A one-dimensional complex A₃B with contact forces

The real line holds three bosons A of mass 4 and charge −1 and one particle B of mass 1 and charge 6. H = Σpᵢ²/2mᵢ + Σgᵢⱼδ(xᵢ − xⱼ) over six pairs (ħ = 1), with the charges' products g(AA) = 1 and g(AB) = −6. Is A₃B stable, and where is the bottom E of its spectrum?

Decimal bounds, including those on the margin of stability, are rounded outwards (lower ones down, upper ones up). Percentages come from the printed bounds.

A pair of reduced mass μ has the cusp exp(−κ|x|), with κ = −μg: κ(AA) = −1 × 2 = −2 and κ(AB) = 6 × 4/5 = 24/5. So AB is bound at −½ × 24/5 × 6 = −72/5.

Hall–Post: the internal kinetic energy is the sum of the pairs' relative ones with weights (mᵢ + mⱼ)/13, and each weight divides that pair's energy. Dropping the AA repulsion leaves E ≥ −3 × (72/5)/(5/13) = −2808/25 = −112.3200.

Barta: E is at least the least Hψ/ψ of any positive ψ. The product ψ of the six cusps cancels every δ, and decays in each gap at the rate a = Σκ of the pairs spanning it. With vᵢ = −∂ᵢ ln ψ/mᵢ, the two orderings up to reflection have
ordering | a | v | Hψ/ψ = −Σ½mv² | probability
AAAB | 4/5, 28/5, 72/5 | −1/5, −6/5, −11/5, 72/5 | −2/25 − 72/25 − 242/25 − 2592/25 = −2908/25 | 1/19
AABA | 4/5, 28/5, 4/5 | −1/5, −6/5, 24/5, 1/5 | −2/25 − 72/25 − 288/25 − 2/25 = −364/25 | 18/19
The least value, in AAAB, proves E ≥ −2908/25 = −116.3200. The probabilities go as 1/Πa, and averaging gives E ≤ −1892/95 ≤ −19.9157.

The v need not be a gradient. Squaring ∂ᵢ + mᵢvᵢ proves E ≥ −max Σ½mv² whenever the separation speeds of two neighbours, before and after their exchange, add up to at least −2g: −2 for AA and 12 for AB. The optimum rounds to this, with v reversed and negated in mirror images.
ordering | v | Σ½mv²
AAAB | 0, −0.72, −1.72, 9.77 | 54.68005
AABA | −1.77, −2.77, 3.23, 3.74 | 54.80325
In AAAB, for instance, AA has 2 × (−0.72) = −1.44, AA has 2 × (−1) = −2 and AB has 11.49 + 0.51 = 12 with AABA. Hence E ≥ −54.80325.

For an upper bound, let the rate in a gap depend freely on the two groups that it separates: a = 6.8 for A–A₂B, 11.3 for B–A₃ and 10.7 for A₂–AB.
ordering | probability | v | Σ½mv² | contacts Σga
AAAB | 0.3757 | −1.7, −0.975, −0.15, 11.3 | 71.57 | 6.8 + 10.7 − 67.8 = −50.3
AABA | 0.6243 | −1.7, −0.975, 3.9, 1.7 | 21.07 | 6.8 − 64.2 − 40.8 = −98.2
The unrounded entries give E ≤ −40.1639, and sums of 3, 8 and 24 such functions, with identical particles told apart and then symmetrized, give −42.3295, −43.0428 and −43.2771 (1.3 s).

Against E ≤ −43.2771, relative gaps are 160% for Hall–Post, 169% for Barta and 26% for the unrounded v, whose bound is −54.7288 (7 ms). Dropping the AA repulsion lowers that to −61.868. Uncertified, the optimum's multipliers (and the trial state) give probability 0.396 (0.567) to AABA and 0.604 (0.433) to AAAB, while ⟨δ⟩ is 1.52 (3.24) for AA and 6.33 (5.34) for AB.

The same bound on the fragments gives thresholds of at least −33.8140 for A + A₂B, −72/5 for A₂ + AB and 0 for B + A₃. So A₃B is stable, by at least 9.4631, or about 22% of |E|.